A ground-state bootstrap for a spin-½ chain with XIZ, ZIX, XYY and YYX terms

Each site n ∈ ℤ has a spin ½, with Pauli matrices Xₙ, Yₙ, Zₙ, and

H = Σₙ [XₙZₙ₊₂ + ZₙXₙ₊₂ + XₙYₙ₊₁Yₙ₊₂ + YₙYₙ₊₁Xₙ₊₂].

Without a trial state, bound ⟨ZₙXₙ₊₂⟩ and the energy per site, e, in every translation-invariant ground state.

Bounds are rounded outwards (lower ones down, upper ones up). Widths and percentages come from the printed bounds.

A ground state is stationary and no local operator A can lower its energy, so ⟨[H, A]⟩ = 0 and ⟨A†[H, A]⟩ ≥ 0. Here

[H, Xₙ] = 2i(Xₙ₋₂Yₙ + YₙXₙ₊₂ − Xₙ₋₂Yₙ₋₁Zₙ − Xₙ₋₁ZₙYₙ₊₁ − Yₙ₋₁ZₙXₙ₊₁ − ZₙYₙ₊₁Xₙ₊₂),
[H, Yₙ] = 2i(−Xₙ₋₂Xₙ + Zₙ₋₂Zₙ − XₙXₙ₊₂ + ZₙZₙ₊₂ + Yₙ₋₂Yₙ₋₁Zₙ + ZₙYₙ₊₁Yₙ₊₂),
[H, Zₙ] = 2i(−Zₙ₋₂Yₙ − YₙZₙ₊₂ + Xₙ₋₂Yₙ₋₁Xₙ − Yₙ₋₂Yₙ₋₁Yₙ + Xₙ₋₁XₙYₙ₊₁ + Yₙ₋₁XₙXₙ₊₁ + XₙYₙ₊₁Xₙ₊₂ − YₙYₙ₊₁Yₙ₊₂).

A semidefinite program over locally translation-invariant density matrices on four spins gives only ⟨ZₙXₙ₊₂⟩ ≥ −1. Each line adds one equation, or the real part of one inequality, rescaled and with its strings translated to the origin. It was picked for its gain and brevity, from up to 12 violated ones tried at that step. Its value at the previous optimum and the program's new bound follow.
- A = X₁Y₂: ⟨X₁Z₂ + Z₁X₃ + X₁X₂X₃ − Y₁Y₂X₃ − Z₁X₂Z₃ + X₁X₂X₄ − X₁Z₂Z₄ − X₁Y₃Y₄ + X₁Y₂Z₃Y₄ − X₁Z₂Y₃Y₄⟩ = 0 (was −1.00), and still ⟨ZₙXₙ₊₂⟩ ≥ −1.
- A = Z₁Y₂: ⟨X₁X₂ + X₁X₃ − Y₁Y₃ − X₁Z₂X₃ − Y₁Y₂Z₃ + Z₁Z₂Z₃ − Z₁X₂X₄ + Z₁Z₂Z₄ − Z₁Y₃Y₄ + X₁Y₂X₃Y₄ − Y₁Y₂Y₃Y₄ + Z₁Z₂Y₃Y₄⟩ = 0 (was 1.00), and now ⟨ZₙXₙ₊₂⟩ ≥ −0.974.
- A = Y₁X₂: ⟨Z₁X₂ + X₁Z₃ + X₁X₂X₃ − X₁Y₂Y₃ − Z₁X₂Z₃ − Y₁Y₂X₄ + X₁X₃X₄ − Z₁Z₃X₄ − Y₁Y₂Z₃X₄ + Y₁Z₂Y₃X₄⟩ = 0 (was −0.38), and now ⟨ZₙXₙ₊₂⟩ ≥ −0.961.
- A = Y₁Z₂: ⟨X₁X₂ + X₁X₃ − Y₁Y₃ − X₁Z₂X₃ − Z₁Y₂Y₃ + Z₁Z₂Z₃ − Y₁Y₂Z₄ − X₁X₃Z₄ + Z₁Z₃Z₄ + Y₁X₂Y₃X₄ − Y₁Y₂Y₃Y₄ + Y₁Y₂Z₃Z₄⟩ = 0 (was 0.35), and now ⟨ZₙXₙ₊₂⟩ ≥ −0.959.

Starting afresh from ⟨ZₙXₙ₊₂⟩ ≤ 1:
- A = Y₁Y₂: ⟨2X₁Z₃ + 2Z₁X₃ + X₁Y₂Y₃ + Y₁Y₂X₃⟩ ≤ 0 (was 2.00), and still ⟨ZₙXₙ₊₂⟩ ≤ 1.
- A = X₁Y₂: ⟨X₁Z₂ + Z₁X₃ + X₁X₂X₃ − Y₁Y₂X₃ − Z₁X₂Z₃ + X₁X₂X₄ − X₁Z₂Z₄ − X₁Y₃Y₄ + X₁Y₂Z₃Y₄ − X₁Z₂Y₃Y₄⟩ = 0 (was 2.00), and now ⟨ZₙXₙ₊₂⟩ ≤ 0.734.
- A = Y₁X₂: ⟨Z₁X₂ + X₁Z₃ + X₁X₂X₃ − X₁Y₂Y₃ − Z₁X₂Z₃ − Y₁Y₂X₄ + X₁X₃X₄ − Z₁Z₃X₄ − Y₁Y₂Z₃X₄ + Y₁Z₂Y₃X₄⟩ = 0 (was −0.53), and now ⟨ZₙXₙ₊₂⟩ ≤ 0.718.
- A = Z₁Y₂: ⟨X₁X₂ + X₁X₃ − Y₁Y₃ − X₁Z₂X₃ − Y₁Y₂Z₃ + Z₁Z₂Z₃ − Z₁X₂X₄ + Z₁Z₂Z₄ − Z₁Y₃Y₄ + X₁Y₂X₃Y₄ − Y₁Y₂Y₃Y₄ + Z₁Z₂Y₃Y₄⟩ = 0 (was −0.17), and now ⟨ZₙXₙ₊₂⟩ ≤ 0.716.

Starting afresh from e ≤ 2.327:
- A = Y₁Y₂: ⟨2X₁Z₃ + 2Z₁X₃ + X₁Y₂Y₃ + Y₁Y₂X₃⟩ ≤ 0 (was 4.01), and now e ≤ 0.643.
- A = X₁ − 3Z₁: ⟨6X₁X₃ + 10X₁Z₃ + 10Z₁X₃ + 6Z₁Z₃ + 29X₁Y₂Y₃ + 29Y₁Y₂X₃ + 3Y₁Y₂Z₃ + 3Z₁Y₂Y₃⟩ ≤ 0 (was 34.48), and now e ≤ 0.172.
- A = 2X₁ + Z₁: ⟨4X₁X₃ − 5X₁Z₃ − 5Z₁X₃ + 4Z₁Z₃ − 11X₁Y₂Y₃ − 11Y₁Y₂X₃ + 2Y₁Y₂Z₃ + 2Z₁Y₂Y₃⟩ ≥ 0 (was −8.39), and now e ≤ 0.001.

The state may be averaged over complex conjugation and over the Pauli strings that commute with H, which settles many equations. With the remaining ones that fit the window (for single strings A within it), and the inequalities of all A on k adjacent spins, the bounds are as follows. Widths are those of e, relative to the estimate |e| ≈ 1.56293 from the trial state below.

spins | k | equations | ⟨ZₙXₙ₊₂⟩ | e | width / |e| | time
3 | 1 | 1 | −1 to 1 | −2.829 to 0.001 | 181% | 0.05 s
4 | 2 | 5 | −0.957 to 0.563 | −2.327 to 0.001 | 149% | 0.09 s
5 | 3 | 22 | −0.678 to 0.216 | −1.7122 to −0.650 | 68% | 1 s
6 | 3 | 92 | −0.649 to 0.165 | −1.670 to −0.657 | 65% | 20 s

A matrix-product state of bond dimension 32 has ⟨ZₙXₙ₊₂⟩ = −0.4942 and proves e ≤ −1.56293. On five spins:

conditions | ⟨ZₙXₙ₊₂⟩
equations only | −0.701 to 0.701
equations, k = 1 | −0.701 to 0.589
equations, k = 2 | −0.701 to 0.507
equations, k = 3 | −0.678 to 0.216
e ≤ −1.56293 only | −0.695 to −0.249
equations, k = 3, e ≤ −1.56293 | −0.653 to −0.289

The interval from commutators, of width 0.894, is 2.0 times wider than the one from the trial energy, of width 0.446. On five spins positivity alone gives e ≥ −1.7136, and commutators raise that to −1.7122, closing about 0.9% of its gap to −1.56293. Without a trial state, the best bounds are −0.649 ≤ ⟨ZₙXₙ₊₂⟩ ≤ 0.165 and −1.670 ≤ e ≤ −0.657. They come from the first table's row for six spins. The programs' certificates are not printed.